Completing the square for a sech-type well in four-dimensional hyperbolic space

(a) A particle in four-dimensional hyperbolic space of curvature −1 has H = −∇² + V with V = −12 sech⁴r (ħ²/2m = 1), where r is the distance from a fixed point. E₀ is its lowest energy. Bound E₀ from below by factorizing H, and from above by a trial state.
(b) As in (a), with V = −36 sech⁴r.
(c) As in (a), with V = −60 sech⁴r.

Bounds are rounded outwards (lower ones down, upper ones up). Gaps, and the percentages by which bounds miss, come from the rounded numbers as printed.

(a) The ground state has no node, so work among radial states. Here ∇²ψ = ψ″ + 3ψ′ coth r, with weight sinh³r. Put y = sech²r ∈ (0, 1], so that y′ = −2y tanh r, tanh²r = 1 − y and V = −12y².

For real W(r), integrating ‖ψ′ + Wψ‖² by parts gives H = A†A + U, with A = d/dr + W and U = V + div W − W², where div W = W′ + 3W coth r. As A†A ≥ 0, E₀ ≥ inf U, and a number lies under U if the difference can be written with no negative term.

With W = (a + by) tanh r, U = 3a − a² + (a² − 2ab + a + b)y + (2ab − b² + 3b − 12)y² + b²y³, and inf U is largest near a = 1.96 and b = 1.70. For W = (59/30 + 5y/3) tanh r,
  div W = 59/10 + 109y/30 + 5y² and W² = 3481/900 + 2419y/900 − 34y²/9 − 25y³/9
  U = 1829/900 + 851y/900 − 29y²/9 + 25y³/9
  U − 1829/900 = 851y/900 − 29y²/9 + 25y³/9 = (25/9)y(y − 29/50)² + y/90 ≥ 0
so E₀ ≥ 1829/900 > 2.0322.

Upper bound. The mean energy of any trial state is at least E₀. The state ψ = (sech r)^a has ⟨yⁿ⁺¹⟩/⟨yⁿ⟩ = (2a + 2n − 3)/(2a + 2n + 1), and kinetic energy 4a²/(2a + 1). So ⟨H⟩ = 4a²/(2a + 1) − 12(2a − 1)(2a − 3)/((2a + 1)(2a + 3)), which has a minimum near a = 2.28, and a = 2 gives E₀ ≤ 16/5 − 36/35 = 76/35 < 2.1715.

A more flexible state does better. Take ψ = (1 + 5y/3)φ with φ = (sech r)^(11/6), so that ψ′/φ = (−11/6 − 115y/18) tanh r. Averaging over the normalized φ², ⟨yⁿ⁺¹⟩/⟨yⁿ⟩ = (3n + 1)/(3n + 7), so ⟨y⟩ = 1/7, ⟨y²⟩ = 2/35, ⟨y³⟩ = 2/65 and ⟨y⁴⟩ = 1/52. Then
  norm = ⟨1 + 10y/3 + 25y²/9⟩ = 1 + 10/21 + 10/63 = 103/63
  kinetic = ⟨121/36 + 2167y/108 + 5635y²/324 − 13225y³/324⟩ = 121/36 + 2167/756 + 161/162 − 2645/2106 = 14657/2457
  potential = ⟨−12y² − 40y³ − 100y⁴/3⟩ = −24/35 − 16/13 − 25/39 = −3491/1365
and E₀ ≤ (14657/2457 − 3491/1365)/(103/63) = 41866/20085 < 2.0845.

So 2.0322 ≤ E₀ ≤ 2.0845, a gap of 31% of the binding energy (0.169 below the continuum at 9/4). Numerically (uncertified) E₀ ≈ 2.08121. On the same scale the lower bound misses it by 29%, and the upper bounds 2.1715 and 2.0845 by 53% and 1.9%. In the numerical state, ⟨A†A⟩ makes up 2% of E₀ − 1829/900 and ⟨U − 1829/900⟩ the other 98%.

(b) Put y = sech²r ∈ (0, 1], so that y′ = −2y tanh r, tanh²r = 1 − y and V = −36y².

With W = ay tanh r, U = ay + (−a² + 3a − 36)y² + a²y³, and inf U is largest near a = 8.09. For W = 8y tanh r,
  div W = 8y + 24y² and W² = 64y² − 64y³
  U = 8y − 76y² + 64y³
  U + 49/5 = 49/5 + 8y − 76y² + 64y³ = 64y(y − 3/4)² + 20(y − 7/10)² ≥ 0
so E₀ ≥ −49/5 = −9.8.

With W = (a + by) tanh r, U = 3a − a² + (a² − 2ab + a + b)y + (2ab − b² + 3b − 36)y² + b²y³, and inf U is largest near a = 4.60 and b = 2.66. For W = (23/5 + 8y/3) tanh r,
  div W = 69/5 + 109y/15 + 8y² and W² = 529/25 + 253y/75 − 784y²/45 − 64y³/9
  U = −184/25 + 292y/75 − 476y²/45 + 64y³/9
  U + 37/5 = 1/25 + 292y/75 − 476y²/45 + 64y³/9 = (y − 3/4)²(16/225 + 64y/9) + 4y²/225 ≥ 0
so E₀ ≥ −37/5 = −7.4.

Upper bound. The state ψ = (sech r)^a has ⟨yⁿ⁺¹⟩/⟨yⁿ⟩ = (2a + 2n − 3)/(2a + 2n + 1), and kinetic energy 4a²/(2a + 1). So ⟨H⟩ = 4a²/(2a + 1) − 36(2a − 1)(2a − 3)/((2a + 1)(2a + 3)), which has a minimum near a = 6.31, and a = 6 gives E₀ ≤ 144/13 − 1188/65 = −36/5 = −7.2.

A more flexible state does better. Take ψ = (1 + y)φ with φ = (sech r)^(11/2), so that ψ′/φ = (−11/2 − 15y/2) tanh r. Averaging over the normalized φ², ⟨yⁿ⁺¹⟩/⟨yⁿ⟩ = (n + 4)/(n + 6), so ⟨y⟩ = 2/3, ⟨y²⟩ = 10/21, ⟨y³⟩ = 5/14 and ⟨y⁴⟩ = 5/18. Then
  norm = ⟨1 + 2y + y²⟩ = 1 + 4/3 + 10/21 = 59/21
  kinetic = ⟨121/4 + 209y/4 − 105y²/4 − 225y³/4⟩ = 121/4 + 209/6 − 25/2 − 1125/56 = 5459/168
  potential = ⟨−36y² − 72y³ − 36y⁴⟩ = −120/7 − 180/7 − 10 = −370/7
and E₀ ≤ (5459/168 − 370/7)/(59/21) = −3421/472 < −7.247.

So −7.400 ≤ E₀ ≤ −7.247, a gap of 1.6% of the binding energy (9.52 below the continuum at 9/4). Numerically (uncertified) E₀ ≈ −7.2718. On the same scale the lower bounds −9.800 and −7.400 miss it by 27% and 1.3%, and the upper bounds −7.200 and −7.247 by 0.75% and 0.26%. In the numerical state, and for the last W, ⟨A†A⟩ makes up 1% of E₀ + 37/5 and ⟨U + 37/5⟩ the other 99%.

(c) Put y = sech²r ∈ (0, 1], so that y′ = −2y tanh r, tanh²r = 1 − y and V = −60y².

With W = ay tanh r, U = ay + (−a² + 3a − 60)y² + a²y³, and inf U is largest near a = 10.5. For W = 10y tanh r,
  div W = 10y + 30y² and W² = 100y² − 100y³
  U = 10y − 130y² + 100y³
  U + 193/8 = 193/8 + 10y − 130y² + 100y³ = 100y(y − 5/6)² + (110/3)(y − 107/132)² + 19/594 ≥ 0
so E₀ ≥ −193/8 = −24.125.

With W = (a + by) tanh r, U = 3a − a² + (a² − 2ab + a + b)y + (2ab − b² + 3b − 60)y² + b²y³, and inf U is largest near a = 6.37 and b = 3.36. For W = (19/3 + 41y/12) tanh r,
  div W = 19 + 39y/4 + 41y²/4 and W² = 361/9 + 19y/6 − 1517y²/48 − 1681y³/144
  U = −190/9 + 79y/12 − 871y²/48 + 1681y³/144
  U + 43/2 = 7/18 + 79y/12 − 871y²/48 + 1681y³/144 = (y − 4/5)²(383/720 + 1681y/144) + (109/2250 − 11y/300) ≥ 0
so E₀ ≥ −43/2 = −21.5.

Upper bound. The state ψ = (sech r)^a has ⟨yⁿ⁺¹⟩/⟨yⁿ⟩ = (2a + 2n − 3)/(2a + 2n + 1), and kinetic energy 4a²/(2a + 1). So ⟨H⟩ = 4a²/(2a + 1) − 60(2a − 1)(2a − 3)/((2a + 1)(2a + 3)), which has a minimum near a = 8.83, and a = 9 gives E₀ ≤ 324/19 − 5100/133 = −2832/133 < −21.293.

So −21.500 ≤ E₀ ≤ −21.293, a gap of 0.88% of the binding energy (23.6 below the continuum at 9/4). Numerically (uncertified) E₀ ≈ −21.3356. On the same scale the lower bounds −24.125 and −21.500 miss it by 12% and 0.70%, and the upper by 0.18%. In the numerical state, and for the last W, ⟨A†A⟩ makes up 1% of E₀ + 43/2 and ⟨U + 43/2⟩ the other 99%.